Temple and Schur bounds for Cu₃Ni₂ as a triangular bipyramid

Sites 1, 2, 3 are Cu²⁺ (s = 1/2); sites 4, 5 are Ni²⁺ (s = 1). H = Σ J Sᵢ·Sⱼ over 9 bonds (model values, cm⁻¹):
J = 40 on 1–5, 2–5, 3–5
J = 20 on 1–4, 2–4, 3–4
J = −10 on 1–2, 1–3, 2–3
Bound E(S), the lowest energy of total spin S, and find the ground state's spin.

Bounds are rounded outwards (lower ones down, upper ones up), and the squared elements w and the terms of Schur's sum are rounded up. Errors and differences come from the printed numbers.

With S(…) summing spins, H is H₀ = −10 S₁·S₃ − 10 S(1,3)·S₂ + 40 S(1,2,3)·S₅ + 20 S(1,2,3,5)·S₄ plus V = −20 S₄·S₅. If S(1,3), S(1,2,3) and S(1,2,3,5) have spins a, b and c, H₀ has Kambe's levels ε = −25 b(b+1) + 10 c(c+1) + 10 S(S+1) − 48.75. Also −20 S₄·S₅ ≥ −20×1×1 = −20.

By Weyl, a sector's nth level is at least its nth ε − 20; ρ is this bound for n = 2. Its first Kambe state has ⟨H⟩ = η ≥ E, where each bond of V adds J × projection factors × the dot product of the groups it joins. V's squared elements w to other states follow from 6j symbols, and only nonzero ones are listed. Temple gives E ≥ η − Σw/(ρ − η) if η < ρ. The Schur complement gives E ≥ L if L < ρ and Σ w/(ε − 20 − L) ≤ η − L.

S = 1/2, 6 multiplets: (a, b, c) = (1, 3/2, 1/2) at ε = −127.5, (1, 3/2, 3/2) at −97.5, (0, 1/2, 1/2) at −52.5, (1, 1/2, 1/2) at −52.5, …
  η = −127.5 − 20×(−2/3)×(−1) = −845/6, between −140.834 and −140.833, and ρ = −117.5.
  To (1, 3/2, 3/2) at −97.5: w = 20²×5/9 < 222.3
  Temple: E ≥ −140.834 − 222.3/23.333 ≥ −150.37, worse than Weyl's −147.5.
  Schur: L = −148.1 works, as 222.3/30.6 ≤ 7.265 ≤ 7.266. Weyl's −147.5 is better.

S = 3/2, 7 multiplets: (a, b, c) = (1, 3/2, 1/2) at ε = −97.5, (1, 3/2, 3/2) at −67.5, (0, 1/2, 1/2) at −22.5, (1, 1/2, 1/2) at −22.5, …
  η = −97.5 − 20×(−2/3)×(1/2) = −545/6, between −90.834 and −90.833, and ρ = −87.5.
  To (1, 3/2, 3/2) at −67.5: w = 20²×25/18 < 555.6
  Temple: E ≥ −90.834 − 555.6/3.333 ≥ −257.54, worse than Weyl's −117.5.
  Schur: L = −112.8 works, as 555.6/25.3 ≤ 21.961 ≤ 21.966.

Diagonalization certifies −144.5157 ≤ E(1/2) ≤ −144.5156. Errors from that upper end, relative to η − E ≈ −140.833 + 144.5156 = 3.6826, with Schur and Ritz keeping the lowest Kambe states exactly:
  Weyl: ≥ −147.5 (81%)
  Temple: ≥ −150.37 (159%)
  1 state: ≥ −148.1 (97.3%), ≤ −140.833 (100%)
  2 states: ≥ −144.5157 (<0.01%), ≤ −144.5156 (<0.01%)
Second-order perturbation theory, −140.833 − 222.3/30 ≈ −148.24, is too low by 101% of η − E.

For other spins Weyl gives E(5/2) ≥ −37.5 from (1, 3/2, 3/2), E(7/2) ≥ 82.5 from (1, 3/2, 5/2). So S = 1/2 is lowest, by between −112.8 + 144.5156 = 31.7156 and −90.833 + 144.5157 = 53.6827 cm⁻¹.